A wire network of six cells at flux 1/4 per square

· 1 · ·
2 1 3 4
2 5 6 6
· 5 · ·

Equal digits mark the unit squares of one cell, and thin wires follow the cells' outlines. With f = 1/4 flux quanta per square, bound the lowest eigenvalue λ of (−i d/ds − a)², where a is the vector potential along a wire and junctions are Kirchhoff. In a superconductor, λ sets the Little–Parks shift of Tc.

Bounds are rounded outwards (lower ones down, upper ones up). Percentages come from the printed bounds.

From the picture's lower left corner, the junctions are at A(1, 3), B(2, 3), C(3, 3), D(1, 2), E(2, 2), F(3, 2), G(4, 2), H(1, 1), I(2, 1). A ring of length P whose flux is δ from an integer costs at least (2πδ/P)². Share out each wire's kinetic energy among rings:

cells enclosed | wires | P | flux | level | share | share×level ≥
1 | AB AD BE DE | 6 | 1/2 | π²/36 | 2/5 | 0.109
2 | AD AH DH | 6 | 1/2 | π²/36 | 2/5 | 0.109
3 | BC BE CF EF | 4 | 1/4 | π²/64 | 2/5 | 0.061
4 | CF CG FG | 4 | 1/4 | π²/64 | 2/5 | 0.061
5 | DE DH EI HI | 6 | 1/2 | π²/36 | 2/5 | 0.109
6 | EF EI FG GI | 6 | 1/2 | π²/36 | 2/5 | 0.109
3, 4 | BC BE CG EF FG | 6 | 1/2 | π²/36 | 1/5 | 0.054
1, 2, 3, 4, 5, 6 | AB AH BC CG GI HI | 16 | 5/2 | π²/256 | 2/5 | 0.015

No wire's shares may exceed 1 in all, and each wire collects share×level from every ring through it. The phase θ is for later.

wire | cells beside it | ℓ | θ = 2πf∫x dy | share used | cost per probability
AB | 1 | 3 | −π/2 | 4/5 | 0.109 + 0.015 = 0.124
AD | 1, 2 | 1 | −π/2 | 4/5 | 0.109 + 0.109 = 0.218
AH | 2 | 4 | 0 | 4/5 | 0.109 + 0.015 = 0.124
BC | 3 | 1 | 0 | 1 | 0.061 + 0.054 + 0.015 = 0.130
BE | 1, 3 | 1 | −π | 1 | 0.109 + 0.061 + 0.054 = 0.224
CF | 3, 4 | 1 | −3π/2 | 4/5 | 0.061 + 0.061 = 0.122
CG | 4 | 2 | −2π | 1 | 0.061 + 0.054 + 0.015 = 0.130
DE | 1, 5 | 1 | 0 | 4/5 | 0.109 + 0.109 = 0.218
DH | 2, 5 | 1 | −π/2 | 4/5 | 0.109 + 0.109 = 0.218
EF | 3, 6 | 1 | 0 | 1 | 0.061 + 0.109 + 0.054 = 0.224
EI | 5, 6 | 1 | −π | 4/5 | 0.109 + 0.109 = 0.218
FG | 4, 6 | 1 | 0 | 1 | 0.061 + 0.109 + 0.054 = 0.224
GI | 6 | 3 | −2π | 4/5 | 0.109 + 0.015 = 0.124
HI | 5 | 3 | π/2 | 4/5 | 0.109 + 0.015 = 0.124

The cheapest wire bounds the whole, so λ ≥ 0.122, set by CF. From above, London's trial state has constant modulus. If its phase winds (1, 0, 0, 0, 0, 1) times around the cells, its loop currents 2πj obey Kirchhoff's equations, with lengths as resistances and winding − flux as the source:

6j₁ − j₂ − j₃ − j₅ = 1 − 1/2
−j₁ + 6j₂ − j₅ = −1/2
−j₁ + 4j₃ − j₄ − j₆ = −1/4
−j₃ + 4j₄ − j₆ = −1/4
−j₁ − j₂ + 6j₅ − j₆ = −1/2
−j₃ − j₄ − j₅ + 6j₆ = 1 − 1/2

Thus j ≈ (0.0456, −0.0895, −0.0545, −0.0637, −0.0823, 0.0499), and Σj×(right side) ≈ 0.1632. Times 4π², over the total length 24, this gives λ ≤ 0.2685. The windings (1, 1, 0, 0, 0, 1) give the next-lowest value, 0.2693.

Solving on each wire gives an exact count. The levels below k² number Σ⌊kℓ/π⌋ plus the negative pivots of the Hermitian matrix with diagonal Σ cot kℓ and off-diagonals −Σexp(iθ)/sin kℓ.

Here every kℓ is below π, so only the pivots count.

k | pivots, A to I | count
0.4672 | 1.85, 3.58, 3.33, 2.69, 5.49, 3.38, 0.855, 0.732, 0.0017 | 0
0.4673 | 1.84, 3.58, 3.32, 2.69, 5.49, 3.38, 0.854, 0.731, −0.0011 | 1

The count gives 0.218275 ≤ λ ≤ 0.218370. The rings reach 56% of that upper bound, and London's exceeds it by 23%.

The three methods at this and other fields:

flux f | rings' bound, best shares | λ | London's bound | windings
1/12 | 0.0425 | 0.0706 to 0.0707 | 0.0725 | (0, 0, 0, 0, 0, 0)
1/6 | 0.0803 | 0.191 to 0.192 | 0.243 | (0, 0, 0, 0, 1, 0)
1/4 | 0.131 | 0.218275 to 0.218370 | 0.269 | (1, 0, 0, 0, 0, 1)
1/3 | 0.0694 | 0.190 to 0.191 | 0.249 | (1, 1, 0, 0, 1, 1)
5/12 | 0.0499 | 0.101 to 0.102 | 0.213 | (1, 1, 0, 0, 1, 1)
1/2 | 0.0308 | 0.0548 to 0.0549 | 0.168 | (1, 1, 0, 1, 1, 1)